Casimir bounds for Cr₆Ni₄ as a polyhedron of 8 triangles and 4 quadrilaterals

Sites 1, 3, 7, 8 are Ni²⁺ (s = 1); sites 2, 4, 5, 6, 9, 10 are Cr³⁺ (s = 3/2). H = Σ J Sᵢ·Sⱼ over 20 bonds (model values, cm⁻¹):
J = 20 on 1–3, 7–8
J = 12 on 2–4, 2–5, 4–5, 4–9, 5–6, 5–10, 6–10, 9–10
J = 8 on 1–2, 1–10, 2–3, 3–4, 3–9, 4–7, 6–7, 6–8, 8–9, 8–10
Bound E₀, the lowest of its 331,776 energies, by splitting H into solvable pieces.

Bounds are rounded outwards (lower ones down, upper ones up). Gaps, the slack and its shares come from the printed numbers.

If H is a sum of pieces, E₀ is at least the sum of their lowest eigenvalues. S(A) sums the spins on the sites A, so S(A)² = Σ s(s+1) + 2Σ Sᵢ·Sⱼ. Two such spins of sizes a and b, coupled to c (written a ⊗ b → c), have S(A)·S(B) = [c(c+1) − a(a+1) − b(b+1)]/2. Images are under (1 7)(2 6)(3 8)(4 10).

Minimizing each bond, E₀ ≥ −10×8×1×(3/2 + 1) − 2×20×1×(1 + 1) − 8×12×(3/2)×(3/2 + 1) = −640. That would need S₄·S(2,3,5,7,9) = −3×3.75 − 2×2.5 = −16.25, below its minimum −11.25.

A star is a site with some of its neighbours. A linear program shares the couplings among stars:
  8 S₄·S(2,5,7,9) ≥ −8×(3/2)×(11/2 + 1) = −78; likewise S₁₀·S(1,5,6,9)
  4 S₉·S(3,4,8,10) ≥ −4×(3/2)×(5 + 1) = −36
  8 S₃·S(1,2,4) ≥ −8×1×(4 + 1) = −40; likewise S₈·S(6,7,10)
  4 S₅·S(2,4,6) ≥ −4×(3/2)×(9/2 + 1) = −33; likewise S₅·S(2,6,10)
  8 S₁·S(2,3) ≥ −8×1×(5/2 + 1) = −28; likewise S₇·S(6,8)
  4 S₂·S(4,5) ≥ −4×(3/2)×(3 + 1) = −24; likewise S₆·S(5,10)
  4 S₃·S(1,9) ≥ −4×1×(5/2 + 1) = −14; likewise S₈·S(7,9)
Pairs in several pieces get their full J: 2×8 + 4 = 20 on 1–3; 8 + 4 = 12 on 2–4, 4–5, 4–9; 3×4 = 12 on 2–5; 2×4 = 8 on 3–9 (and pairs equivalent by symmetry). So E₀ ≥ −2×78 − 36 − 2×40 − 2×33 − 2×28 − 2×24 − 2×14 = −470. No weights do better: ⟨Sᵢ·Sⱼ⟩ = −1.5 on 1–2, 1–10, 2–3, 3–4, 3–9, 4–7, 6–7, 6–8, 8–9, 8–10; −2 on 1–3, 7–8; −3 on 2–4, 2–5, 4–9, 5–6, 6–10, 9–10; −2.25 on 4–5, 5–10 obeys all such inequalities at this energy. But it makes S(2,4,5)² = 11.25 + 2×(−2×3 − 2.25) = −5.25, below its minimum 0.75.

Adding triangles:
  8 S₁·S(3,10) ≥ −8×1×(5/2 + 1) = −28; likewise S₇·S(4,8)
  4 S(1,2,3)² ≥ 4×(1/2)×(3/2) = 3; likewise S(6,7,8)²
  6 S(2,4,5)² ≥ 6×(1/2)×(3/2) = 4.5; likewise S(5,6,10)²
  4 S(3,4,9)² ≥ 0; likewise S(8,9,10)²
  4 S₉·S(4,10) ≥ −4×(3/2)×(3 + 1) = −24
  4 S₁·S₃ ≥ −4×1×(1 + 1) = −8; likewise S₇·S₈
Pairs in several pieces get their full J: 2×8 + 4 = 20 on 1–3; 8 + 4 = 12 on 4–9 (and pairs equivalent by symmetry). Subtract the squares' s(s+1) terms, 24×2 + 60×3.75 = 273. So E₀ ≥ −2×28 + 2×3 + 2×4.5 − 24 − 2×8 − 273 = −354. Bicliques such as S(1,4)·S(2,3) gain nothing.

Any state's mean energy bounds E₀ from above. A collinear state with 3, 4, 8, 10 down frustrates 1–2, 2–5, 3–4, 5–6, 6–7, 8–10 and gives −6×27 − 2×20 − 6×12 + 4×12 + 2×27 = −172. In a coupled state Sᵢ acts as gᵢS(A) (projection theorem), with g = 1 at first. Joining A to B adds the energy K times the product S(A)·S(B), where K = Σ J gᵢgⱼ over the bonds between them:
  Align S(2,6) to 3: g = 1/2.
  Align S(3,10) to 5/2: g = 2/5 for s = 1 and 3/5 for s = 3/2.
  S₇ with S₈, 1 ⊗ 1 → 0: product (0 − 2 − 2)/2 = −2, K = 20, energy −40.
  S₁ with S(3,10), 1 ⊗ 5/2 → 3/2: product (3.75 − 2 − 8.75)/2 = −3.5, K = 20×(2/5) + 8×(3/5) = 12.8, energy −44.8; g scales by (2 − 3.5)/3.75 = −2/5 and 7/5.
  S(1,3,10) with S₄, 3/2 ⊗ 3/2 → 3: product (12 − 3.75 − 3.75)/2 = 2.25, K = 8×(14/25) = 4.48, energy 10.08; g scales by 1/2 and 1/2.
  S(1,3,4,10) with S₉, 3 ⊗ 3/2 → 3/2: product (3.75 − 12 − 3.75)/2 = −6, K = 8×(7/25) + 12×(1/2) + 12×(21/50) = 13.28, energy −79.68; g scales by (12 − 6)/3.75 = 8/5 and −3/5.
  S(1,3,4,9,10) with S₅, 3/2 ⊗ 3/2 → 2: product (6 − 3.75 − 3.75)/2 = −0.75, K = 12×(4/5) + 12×(84/125) = 17.664, energy −13.248; g scales by 1/2 and 1/2.
  S(1,3,4,5,9,10) with S(2,6), 2 ⊗ 3 → 1: product (2 − 6 − 12)/2 = −8, K = 8×(−4/25)×(1/2) + 8×(28/125)×(1/2) + 12×(2/5)×(1/2) + 2×12×(1/2)×(1/2) + 12×(42/125)×(1/2) = 10.672, energy −85.376.
So E₀ ≤ −40 − 44.8 + 10.08 − 79.68 − 13.248 − 85.376 = −253.024, with S = 1 carried by S(1…6,9,10).

method | certified E₀ | relative gap to −278.04
20 bonds | ≥ −640.00 | 130%
+ 126 stars | ≥ −470.00 | 69%
+ 8 triangles | ≥ −354.00 | 27%
+ 11 bicliques | ≥ −354.00 | 27%
+ mixtures of S(A)², S(B)², S(A)·S(B) (1 s) | ≥ −304.20 | 9.4%
SDP, ⟨O†O⟩ ≥ 0 for O linear in the spins (25 moments, <0.1 s) | ≥ −364.27 | 31%
SDP, O quadratic (560 moments, 0.4 s) | ≥ −289.82 | 4.2%
collinear | ≤ −172.00 | 38%
coupled | ≤ −253.02 | 9.0%
matrix-product state (80 multiplets kept, S = 1, 2 s) | ≤ −278.04 | 0

Uncertified ⟨Sᵢ·Sⱼ⟩, averaged over images, in the matrix-product state (coupled state in brackets): 0.11 (0.32) on 1–2, −1.69 (−1.70) on 1–3, −1.48 (−1.05) on 1–10, −0.52 (−0.45) on 2–3, −1.65 (−1.47) on 2–4, −1.77 (−2.00) on 2–5, 0.63 (0.63) on 3–4, −1.24 (−0.84) on 3–9, −1.12 (−0.55) on 4–5, −2.56 (−2.76) on 4–9. The last split's slack, −278.04 + 354 = 75.96, divides among its pieces by how far their means in that state (from unrounded correlations) exceed their minima:
piece | mean | minimum | share with images
4 S(3,4,9)² | 12.6 | 0 | 33%
4 S(1,2,3)² | 14.2 | 3 | 29%
6 S(2,4,5)² | 13.0 | 4.5 | 22%
8 S₁·S(3,10) | −25.4 | −28 | 7%
4 S₉·S(4,10) | −20.5 | −24 | 5%
4 S₁·S₃ | −6.7 | −8 | 3%
Rounding makes the shares total 99%.